Certifying the spin gap of a 2×3 ladder in the Hubbard model

The six sites have one orbital each, and the seven bonds are 1–2–3, 4–5–6, 1–4, 2–5 and 3–6. The Hamiltonian is H = −t Σ hᵢⱼ + U Σ nᵢ↑nᵢ↓, where hᵢⱼ = Σσ (c†ᵢσ cⱼσ + h.c.) hops along a bond. Here t = 1 and U = 4, so energies are in units of t.

For five electrons in this finite lattice model, E(S) is the lowest energy with total spin S. Which spin lies lowest, and by how much?

Bounds are rounded outwards (lower ones down, upper ones up). Gaps and percentages come from the rounded numbers.

The one-electron levels are ±2.414, ±1 and ±0.414, so five free electrons leave an open shell, with one in the orbital at −0.414. Site by site, the frontier orbital is (0.35, 0.50, 0.35, −0.35, −0.50, −0.35) at −0.414.

S | multiplets | free electrons | E(S) ≤ (numerical eigenvector)
1/2 | 210 | −7.24 | −4.507
3/2 | 84 | −5.83 | −3.869
5/2 | 6 | −2.41 | −2.414

The trial states suggest Δ = E(3/2) − E(1/2) ≈ 0.638, but a positive lower bound on Δ needs a lower bound on E(3/2) above −4.507. We minimize ⟨H⟩ over moments for which ⟨A†B⟩ is a positive semidefinite matrix, and verify the dual solution in interval arithmetic. The sector enters as ⟨A†Z⟩ = 0 for Z = Σnᵢ − 5 and the total Sᶻ − S and S⁺, which annihilate a multiplet's top state. Operators that lead to an impossible sector are set to annihilate the state. Moments are averaged over the four permutations of the sites that preserve H. Rung 0 draws A and B from 1, cᵢσ, nᵢ, nᵢ↑nᵢ↓, cᵢ↑cᵢ↓ and the spins Sᵢ, and each later rung adds a family, all together with adjoints, spin-rotated images and i ↔ j.

rung | added | moments | seconds | E(1/2) ≥ | E(3/2) ≥ | Δ ≥ | Δ ≤
0 | – | 72 and 72 | 0.1 | −7.243 | −5.829 | −1.322 | 3.374
1 | nᵢ↓cᵢ↑ on the 6 sites | 100 and 100 | 0.1 | −5.346 | −4.476 | 0.031 | 1.477
2 | Sᶻᵢcⱼ↑ + S⁻ᵢcⱼ↓ on the 7 bonds | 209 and 209 | 0.2 | −4.922 | −4.110 | 0.397 | 1.053
3 | Sᶻᵢcₖ↑ + S⁻ᵢcₖ↓ on the 6 pairs i, k two bonds apart | 352 and 352 | 0.6 | −4.792 | −4.042 | 0.465 | 0.923
4 | c†ᵢσ cⱼσ′ and cᵢσ cⱼσ′ on the 7 bonds | 463 and 463 | 1.1 | −4.779 | −4.002 | 0.505 | 0.910
5 | c†ⱼ↓cᵢ↑cᵢ↓ on the 7 bonds | 623 and 623 | 1.5 | −4.740 | −3.959 | 0.548 | 0.871
6 | nᵢcⱼ↑ on the 7 bonds | 827 and 827 | 2.6 | −4.691 | −3.913 | 0.594 | 0.822

Rung 1 is the first to prove Δ > 0, and the last bracket is 36% as wide as the expected gap. For the other spins, a certified diagonalization gives E(5/2) ≥ −2.415. So the ground state is a doublet, and these bounds put every other spin at least 0.594 higher. Here the sectors are small enough for verified Cholesky factorizations of H − E. With the numerical eigenvectors they give −4.5079 ≤ E(1/2) ≤ −4.5078 and −3.8695 ≤ E(3/2) ≤ −3.8694, so 0.6383 ≤ Δ ≤ 0.6385. The differences of each rung's two lower bounds, 0.870, 0.812, 0.750, 0.777, 0.781 and 0.778 from rung 1 on, are only estimates. At rung 6, a rotation-invariant mixture with only ⟨S²⟩ ≥ 15/4 has 385 moments and gives E(3/2) ≥ −4.457, a loss of 0.544. Keeping Sᶻ = 3/2 but dropping the condition on S⁺ gives −3.915, a loss of 0.002.

Some uncertified moments at rung 6, beside the symmetry-averaged trial states', are:

moment | S = 1/2, optimum | S = 1/2, trial | S = 3/2, optimum | S = 3/2, trial
⟨Sᶻ₁⟩ | 0.074 | 0.050 | 0.255 | 0.246
⟨Sᶻ₂⟩ | 0.102 | 0.149 | 0.240 | 0.257
⟨h₁₂⟩ | 0.920 | 0.908 | 0.650 | 0.619
⟨h₁₄⟩ | 0.941 | 1.034 | 0.783 | 0.866
⟨h₂₅⟩ | 0.524 | 0.457 | 0.802 | 0.851
electrons per orbital at −2.414 | 1.856 | 1.861 | 1.772 | 1.815
electrons per orbital at −1.000 | 1.611 | 1.756 | 1.034 | 1.000
electrons per orbital at −0.414 | 1.060 | 0.949 | 1.020 | 0.994
electrons per orbital at 0.414 | 0.236 | 0.146 | 0.877 | 0.976
electrons per orbital at 1.000 | 0.159 | 0.192 | 0.219 | 0.132

For other values of U the first rungs give these lower bounds on Δ.

U | E(1/2) ≤ | E(3/2) ≤ | difference | rung 1 | rung 2 | rung 3 | rung 4 | rung 5 | rung 6
−8 | −19.458 | −12.779 | 6.679 | 6.302 | 6.432 | 6.516 | 6.531 | 6.608 | 6.644
−2 | −9.575 | −7.348 | 2.227 | 2.127 | 2.177 | 2.193 | 2.206 | 2.219 | 2.224
1 | −6.326 | −5.186 | 1.140 | 1.083 | 1.120 | 1.127 | 1.134 | 1.138 | 1.139
2 | −5.575 | −4.645 | 0.930 | 0.702 | 0.850 | 0.878 | 0.901 | 0.919 | 0.925
8 | −3.458 | −3.134 | 0.324 | −0.696 | −0.094 | −0.005 | 0.030 | 0.063 | 0.161
16 | −2.778 | −2.687 | 0.091 | −1.122 | −0.419 | −0.304 | −0.285 | −0.260 | −0.117